Glauber dynamics of the Ising antiferromagnet in a field on the star lattice 3.12.12

Every site of the star lattice 3.12.12 (each site has 2 triangle bonds and 1 linking bond) has a spin + or −. A configuration's weight has a factor 1/2 per triangle bond with equal spins, 3/4 per linking bond with equal spins and 5 per +. At rate 1 each site is redrawn given the rest. Bound the generator's least nonzero decay rate Δ, for all large periodic systems whose sides are multiples of 6 cells.

All bounds and ranges are rounded outwards (lower limits down, upper ones up). The percentage width comes from the printed bounds.

Dobrushin's bound. A one-site difference between two coupled copies heals at rate 1. It spreads to a neighbour no faster than its influence, the total variation by which it changes that neighbour's law. So Δ ≥ 1 − Σ influence. Throughout, outside neighbours are treated as independent, even if shared or adjacent, which only adds cases. A site's law, as one neighbour (the partner) changes, with one row for each value of its odds:
other neighbours | odds +:− without the partner | P(+) if the partner is +, − | influence
triangle bond:
triangle +, linking + | 15:8 | 15/31, 15/19 | 180/589
triangle +, linking − | 10:3 | 5/8, 20/23 | 45/184
triangle −, linking + | 15:2 | 15/19, 15/16 | 45/304
triangle −, linking − | 40:3 | 20/23, 80/83 | 180/1909
linking bond:
triangle ++ | 5:4 | 15/31, 5/8 | 35/248
triangle +− | 5:1 | 15/19, 20/23 | 35/437
triangle −− | 20:1 | 15/16, 80/83 | 35/1328
Here 1 − (2·180/589 + 1·35/248) gives Δ ≥ 0.247.

Pairs. Minus the generator is a sum H of projectors hₓ = 1 − (conditional average over site x), which commute unless adjacent, so H² ≥ H + Σ{h,h′} over bonds. Also {h,h′} ≥ −c(h + h′), with c the two sites' maximal correlation given the rest. The largest distinct values:
bond | their odds without each other | joint weights | c²
triangle | 15:8, 15:8 | [[225,240], [240,64]] | 43200²/(465·304·465·304) = 32400/346921
linking | 5:4, 5:4 | [[75,80], [80,48]] | 2800²/(155·128·155·128) = 1225/61504
So the largest c on each bond equals the largest influence, and this gains nothing on Dobrushin.

The coefficient of h may depend on the other sites, which h leaves alone. An exact check shows {h,h′} + ah + a′h′ ≥ 0 with these a, listed by the site's odds without its partner, for partner +, −:
linking bond: 5:4 → 0.11, 0.2; 20:1 → 0.03, 0.06; 5:1 → 0.08, 0.14
triangle bond: 15:8 → 0.26, 0.42; 40:3 → 0.09, 0.29; 10:3 → 0.22, 0.4; 15:2 → 0.14, 0.3
Over its bonds, a site's a add up to 0.11 + 2·0.26 = 0.63 amid triangle ++, linking +; 0.2 + 2·0.22 = 0.64 amid triangle ++, linking −; 0.08 + 0.42 + 0.14 = 0.64 amid triangle +−, linking +; 0.14 + 0.09 + 0.4 = 0.63 amid triangle +−, linking −; 0.03 + 2·0.3 = 0.63 amid triangle −−, linking +; 0.06 + 2·0.29 = 0.64 amid triangle −−, linking −. The largest possible sum is 0.64, so Δ ≥ 0.36.

Clusters. A semidefinite program shares the products in H² among the bonds and the connected sets of k sites, so that each set's Σb{h,h′} + Σah is ≥ 0 for every boundary. Then Δ ≥ 1 − Σa, summed over the sets that contain a site.
k | shapes | boundary cases | Δ ≥ (each a constant) | Δ ≥ (each a depends on the neighbours) | unknowns in the latter | seconds
2 | 2 | 16 | 0.247 | 0.380 | 14 | 0.02
3 | 2 | 44 | 0.574 | 0.610 | 46 | 0.09
4 | 3 | 82 | 0.601 | 0.620 | 76 | 0.7
5 | 3 | 148 | 0.610 | 0.625 | 125 | 7
Without the positive products of non-neighbours, k = 5 gives 0.618.

Upper bound. Δ ≤ ⟨H²⟩/⟨H⟩ for any test function. Take Σεₓuₓ, with u = 1, −1 on +, − and ε having phases in multiples of π/3 whose differences have mean cosine −1/2 on triangle bonds and −1 on linking bonds (averaging over the pattern's symmetric images gives every such bond that mean). With dₓ = hₓuₓ, the ratio is 1 + 2Σ_bonds Re(ε*ε′)⟨dd′⟩/Σ_sites |ε|²⟨d²⟩. Each average lies between its extremes over all boundary conditions of a surrounding patch:
patch | ⟨d²⟩ | ⟨dd′⟩ triangle | ⟨dd′⟩ linking | Δ ≤
6 sites (0.01 s) | 0.7 to 0.798 | 0.17 to 0.212 | 0.0724 to 0.0881 | 0.697
10 sites (0.01 s) | 0.73 to 0.756 | 0.18 to 0.193 | 0.0732 to 0.0795 | 0.666
14 sites (0.03 s) | 0.743 to 0.751 | 0.186 to 0.19 | 0.0749 to 0.0784 | 0.653
20 sites (0.5 s) | 0.744 to 0.748 | 0.187 to 0.19 | 0.0766 to 0.0773 | 0.648
Per cell, the last is 1 + (−6·0.187 − 6·0.0766)/(6·0.748). So 0.625 ≤ Δ ≤ 0.648, a width of 3.5% of the upper bound.